The order of the low levels of two electrons on charges 1, 1, 1 and 1/2 (60° rhombus, R = 2 bohr)

Two electrons move in the continuum around fixed point charges: X(1), X(2), X(3) and X(4) go round a rhombus of side R, whose angle at X(1) is 60°, where R = 2. In atomic units Ĥ = h₁ + h₂ + 1/r₁₂, with h = −∇²/2 − 1/r_X(1) − 1/r_X(2) − 1/r_X(3) − (1/2)/r_X(4). Energies omit the Coulomb energy among the centres, 3·(1/2)/2 + 2·1/2 + 1/3.464 ≈ 2.039. The point group is C2v, with X(1) at (0, 1.73, −0.14), X(2) at (0, 0, 0.86), X(3) at (0, −1.73, −0.14) and X(4) at (0, 0, −1.14). Levels are numbered 1¹A₁, 2¹A₁, … in each sector. How much of their order can be proved?

Bounds are rounded outwards (lower ones down, upper ones up). Gaps come from the printed numbers.

The states of h below −0.323 are counted by the eigenvalues above 1 of its Birman–Schwinger kernel. Expanding that in 1540 Sturmians, with a bound on the rest, shows that eigenvalue number 29 is at most 0.97, so there are only 28: 12×a₁ + 7×b₂ + 6×b₁ + 3×a₂. Gaussian orbitals |i⟩ approximate those, and 2×b₁ + 4×a₁ + 3×b₂ + a₂ more allow for correlation. Bounds on their residuals prove h ≥ Σ eᵢ|i⟩⟨i| − 0.323(1 − P), where P projects on all 38. These are the main ones used below, with their radius about the centre of charge, their mean inverse distance from each kind of centre (which shows where they sit) and their e:

orbital | √⟨r²⟩ | ⟨1/r_X(1)⟩ | ⟨1/r_X(2)⟩ | ⟨1/r_X(4)⟩ | e
1a₁ | 1.53 | 0.61 | 0.93 | 0.64 | −1.8527
1b₂ | 2.11 | 0.76 | 0.51 | 0.49 | −1.4127
2a₁ | 2.10 | 0.49 | 0.78 | 0.61 | −1.1844
1b₁ | 2.50 | 0.40 | 0.48 | 0.44 | −0.9667
3a₁ | 2.6 | 0.56 | 0.48 | 0.58 | −0.9325
4a₁ | 3.5 | 0.35 | 0.37 | 0.35 | −0.7495
2b₂ | 3.3 | 0.37 | 0.37 | 0.35 | −0.6806
1a₂ | 3.5 | 0.35 | 0.33 | 0.32 | −0.6472
3b₂ | 4.5 | 0.31 | 0.27 | 0.27 | −0.6050
6a₁ | 4.6 | 0.26 | 0.33 | 0.33 | −0.5671

Without repulsion a configuration has its bare energy, the sum of its e. A state with an electron outside P is only known to lie above −1.8527 − 0.323 = −2.1757, a ceiling on every bound from these orbitals. Bazley's projection restores part of the repulsion: by Cauchy–Schwarz, 1/r₁₂ is at least the operator that is (Q r₁₂ Q)⁻¹ on a set Q of configurations and 0 elsewhere, so that replacement lowers every level. Here Q holds all 1444 products, and the true Ĥ in the same space gives upper bounds (19 s). Each gap is relative to the level's distance below the one-electron ion at −1.851.

level | leading configuration (uncertified) | its bare energy | lower | upper | gap
1¹A₁ | (1a₁)² 92% | −1.8527 − 1.8527 = −3.7054 | −3.143 | −3.122 | 1.7%
1³B₂ | 1a₁ 1b₂ 98% | −1.8527 − 1.4127 = −3.2654 | −2.887 | −2.880 | 0.68%
1¹B₂ | 1a₁ 1b₂ 92% | −1.8527 − 1.4127 = −3.2654 | −2.709 | −2.684 | 3.0%
1³A₁ | 1a₁ 2a₁ 97% | −1.8527 − 1.1844 = −3.0371 | −2.638 | −2.628 | 1.3%
2¹A₁ | 1a₁ 2a₁ 73% | −1.8527 − 1.1844 = −3.0371 | −2.521 | −2.495 | 4.0%
1³B₁ | 1a₁ 1b₁ 95% | −1.8527 − 0.9667 = −2.8194 | −2.452 | −2.445 | 1.2%
3¹A₁ | 1a₁ 3a₁ 44% | −1.8527 − 0.9325 = −2.7852 | −2.436 | −2.422 | 2.5%
2³A₁ | 1a₁ 3a₁ 91% | −1.8527 − 0.9325 = −2.7852 | −2.418 | −2.408 | 1.8%
1¹B₁ | 1a₁ 1b₁ 87% | −1.8527 − 0.9667 = −2.8194 | −2.399 | −2.385 | 2.6%
4¹A₁ | 1a₁ 4a₁ 60% | −1.8527 − 0.7495 = −2.6022 | −2.313 | −2.300 | 2.9%
3³A₁ | 1a₁ 4a₁ 89% | −1.8527 − 0.7495 = −2.6022 | −2.308 | −2.299 | 2.0%
2¹B₂ | 1a₁ 2b₂ 62% | −1.8527 − 0.6806 = −2.5333 | −2.258 | −2.252 | 1.5%
5¹A₁ | (1b₂)² 31% | −1.4127 − 1.4127 = −2.8254 | −2.246 | −2.217 | 7.9%
2³B₂ | 1a₁ 2b₂ 59% | −1.8527 − 0.6806 = −2.5333 | −2.237 | −2.230 | 1.8%
3³B₂ | 1a₁ 3b₂ 75% | −1.8527 − 0.6050 = −2.4577 | −2.223 | −2.217 | 1.6%
1¹A₂ | 1a₁ 1a₂ 83% | −1.8527 − 0.6472 = −2.4999 | −2.218 | −2.210 | 2.2%
4³B₂ | 1b₂ 2a₁ 55% | −1.4127 − 1.1844 = −2.5971 | −2.218 | −2.209 | 2.5%
1³A₂ | 1a₁ 1a₂ 87% | −1.8527 − 0.6472 = −2.4999 | −2.215 | −2.206 | 2.5%
3¹B₂ | 1a₁ 3b₂ 80% | −1.8527 − 0.6050 = −2.4577 | −2.208 | −2.199 | 2.6%
4³A₁ | 1a₁ 6a₁ 63% | −1.8527 − 0.5671 = −2.4198 | −2.187 | −2.179 | 2.4%

The same calculation puts every other level at −2.177 or above, so exactly 10·1 + 10·3 = 40 states lie lower, counting each level's spin and spatial degeneracy. The proved order is 1¹A₁ < 1³B₂ < 1¹B₂ < 1³A₁ < 2¹A₁ < 1³B₁ < 3¹A₁ < 2³A₁ < 1¹B₁ < {4¹A₁, 3³A₁} < 2¹B₂ < {5¹A₁, 2³B₂, 3³B₂, 1¹A₂, 4³B₂, 1³A₂, 3¹B₂} < 4³A₁, with chains of overlapping enclosures in braces. Within braces, 5¹A₁ and 3³B₂ lie below 1³A₂ and 3¹B₂; 2³B₂ lies below 3³B₂, 1¹A₂ and 4³B₂; 1¹A₂ and 4³B₂ lie below 3¹B₂. Repulsion puts 2³B₂ below 4³B₂, although 1a₁ 2b₂ starts 0.0638 above 1b₂ 2a₁.

Separate Temple–Lehmann bounds with correlated Gaussians narrow 1¹A₁ to [−3.1253815, −3.1253675], 1³B₂ to [−2.88117721, −2.88116812], 1¹B₂ to [−2.6878612, −2.6878371], 2¹A₁ to [−2.50078, −2.50037] and 3¹A₁ to [−2.42566, −2.42498].

Where one configuration makes up at least half of both a triplet and a singlet of the same symmetry, the best of these enclosures test Hund's rule. The means are those of the pure configuration in each spin:

configuration | levels | ⟨r₁₂⟩ | ⟨1/r₁₂⟩ | singlet − triplet | lower level
1a₁ 1b₂ | 1³B₂, 1¹B₂ | 2.84, 1.97 | 0.401, 0.663 | [0.19330692, 0.19334011] | triplet
1a₁ 2a₁ | 1³A₁, 2¹A₁ | 2.68, 2.11 | 0.428, 0.653 | [0.12722, 0.13763] | triplet
1a₁ 1b₁ | 1³B₁, 1¹B₁ | 2.90, 2.53 | 0.400, 0.507 | [0.046, 0.067] | triplet
1a₁ 4a₁ | 3³A₁, 4¹A₁ | 3.60, 3.54 | 0.322, 0.370 | [−0.014, 0.008] | undecided
1a₁ 2b₂ | 2³B₂, 2¹B₂ | 3.43, 3.38 | 0.343, 0.377 | [−0.028, −0.015] | singlet
1a₁ 3b₂ | 3³B₂, 3¹B₂ | 4.49, 4.47 | 0.263, 0.294 | [0.009, 0.024] | triplet
1a₁ 1a₂ | 1³A₂, 1¹A₂ | 3.59, 3.56 | 0.326, 0.349 | [−0.012, 0.005] | undecided